Certifying the spin gap of a C₁₁H₁₁ cation with one hexagon in the Hubbard model

The neutral parent is C₁₁H₁₁, with the SMILES [CH2]C(=C)C1=CC(=C)C=CC1=C. Its 11 carbons, numbered in that order, have one π orbital each, and the 11 bonds are 1–2–3, 4–5–6–7, 8–9–10–11, 2–4, 4–10 and 6–8. The Hamiltonian is H = −t Σ hᵢⱼ + U Σ nᵢ↑nᵢ↓, where hᵢⱼ = Σσ (c†ᵢσ cⱼσ + h.c.) hops along a bond. Here t = 1 and U = 3, so energies are in units of t.

For 10 π electrons in this finite lattice model, E(S) is the lowest energy with total spin S. Which spin lies lowest, and by how much?

Bounds are rounded outwards (lower ones down, upper ones up). Gaps and ratios come from the rounded numbers.

The Hückel levels are ±2.305, ±1.694, ±1.414, ±0.853, ±0.300 and 0, so 10 free electrons close a shell below a gap of 0.300. Atom by atom, the frontier orbitals are (0.14, 0.04, 0.14, −0.26, −0.28, 0.17, 0.58, −0.24, −0.25, 0.17, 0.55) at −0.300 and (0.71, 0, −0.71, 0, 0, 0, 0, 0, 0, 0, 0) at 0. The table has the first four of the six possible spins.

S | multiplets | free electrons | E(S) ≤ (Lanczos vector)
0 | 60,984 | −13.13 | −8.1164
1 | 98,010 | −12.83 | −8.1421
2 | 45,375 | −11.68 | −7.6241
3 | 8,470 | −9.41 | −6.2848

The trial states suggest Δ = E(0) − E(1) ≈ 0.0257, but a positive lower bound on Δ needs a lower bound on E(0) above −8.1421. We minimize ⟨H⟩ over moments for which ⟨A†B⟩ is a positive semidefinite matrix, and verify the dual solution in interval arithmetic. The sector enters as ⟨A†Z⟩ = 0 for Z = Σnᵢ − 10 and the total Sᶻ − S and S⁺, which annihilate a multiplet's top state. Moments are averaged over the symmetry (1↔3). Rung 0 draws A and B from 1, cᵢσ, nᵢ, nᵢ↑nᵢ↓, cᵢ↑cᵢ↓ and the spins Sᵢ, and each later rung adds a family, all together with adjoints, spin-rotated images and i ↔ j.

rung | added | moments | seconds | E(0) ≥ | E(1) ≥ | Δ ≥ | Δ ≤
0 | – | 341 and 625 | 0.5 | −13.1326 | −12.8323 | −4.9905 | 4.7159
1 | nᵢ↓cᵢ↑ on the 11 atoms | 478 and 899 | 0.8 | −9.1967 | −9.0030 | −1.0546 | 0.8866
2 | Sᶻᵢcⱼ↑ + S⁻ᵢcⱼ↓ on the 11 bonds | 972 and 1927 | 4.8 | −8.6773 | −8.5518 | −0.5352 | 0.4354
3 | Sᶻᵢcₖ↑ + S⁻ᵢcₖ↓ on the 15 pairs i, k two bonds apart | 2102 and 4437 | 38 | −8.4995 | −8.4276 | −0.3574 | 0.3112

No rung proves Δ > 0: the last leaves 0.3831 between the bounds on E(0), which is 15 times the expected gap. The differences of each rung's two lower bounds, −0.1937, −0.1255 and −0.0719 from rung 1 on, are only estimates, and rungs 1, 2 and 3 have the sign opposite to the trial states'.

Fixing Sᶻ = 0 alone could never prove this order, since the triplet has such a component too. At rung 2 the bound with no condition on the spin is −8.6779, against −8.6773 for S = 0.

Some uncertified moments at rung 3, beside the symmetry-averaged trial states', are:

moment | S = 0, optimum | S = 0, trial | S = 1, optimum | S = 1, trial
⟨Sᶻ₁⟩ | 0.000 | 0.000 | 0.273 | 0.310
⟨Sᶻ₂⟩ | 0.000 | 0.000 | −0.050 | −0.085
⟨Sᶻ₄⟩ | 0.000 | 0.000 | 0.038 | 0.042
⟨Sᶻ₅⟩ | 0.000 | 0.000 | 0.065 | 0.045
⟨Sᶻ₆⟩ | 0.000 | 0.000 | −0.024 | −0.043
⟨Sᶻ₇⟩ | 0.000 | 0.000 | 0.217 | 0.256
⟨Sᶻ₈⟩ | 0.000 | 0.000 | 0.035 | 0.017
⟨Sᶻ₉⟩ | 0.000 | 0.000 | 0.030 | 0.009
⟨h₁₂⟩ | 1.082 | 1.099 | 1.058 | 1.083
⟨h₂₄⟩ | 0.789 | 0.700 | 0.818 | 0.748
⟨h₄₅⟩ | 1.201 | 1.228 | 1.148 | 1.204
⟨h₄,₁₀⟩ | 0.838 | 0.834 | 0.839 | 0.826
⟨h₅₆⟩ | 0.929 | 0.948 | 0.948 | 0.952
⟨h₆₇⟩ | 1.141 | 1.110 | 1.107 | 1.137
⟨h₆₈⟩ | 0.894 | 0.876 | 0.902 | 0.852
⟨h₈₉⟩ | 1.316 | 1.342 | 1.288 | 1.371
electrons per orbital at −0.853 | 1.724 | 1.799 | 1.661 | 1.798
electrons per orbital at −0.300 | 1.212 | 0.954 | 1.114 | 0.968
electrons per orbital at 0.000 | 0.843 | 1.000 | 0.933 | 1.000
electrons per orbital at 0.300 | 0.243 | 0.209 | 0.320 | 0.196

For other values of U the first rungs give these lower bounds on Δ.

U | E(1) ≤ | E(0) ≤ | difference | rung 1 | rung 2
1 | −10.908 | −10.992 | −0.084 | −0.405 | −0.236
2 | −9.357 | −9.332 | 0.025 | −0.743 | −0.382
4 | −7.205 | −7.180 | 0.025 | −1.300 | −0.664
8 | −5.132 | −5.112 | 0.020 | −1.748 | −0.890
16 | −3.765 | −3.754 | 0.011 | −1.878 | −0.920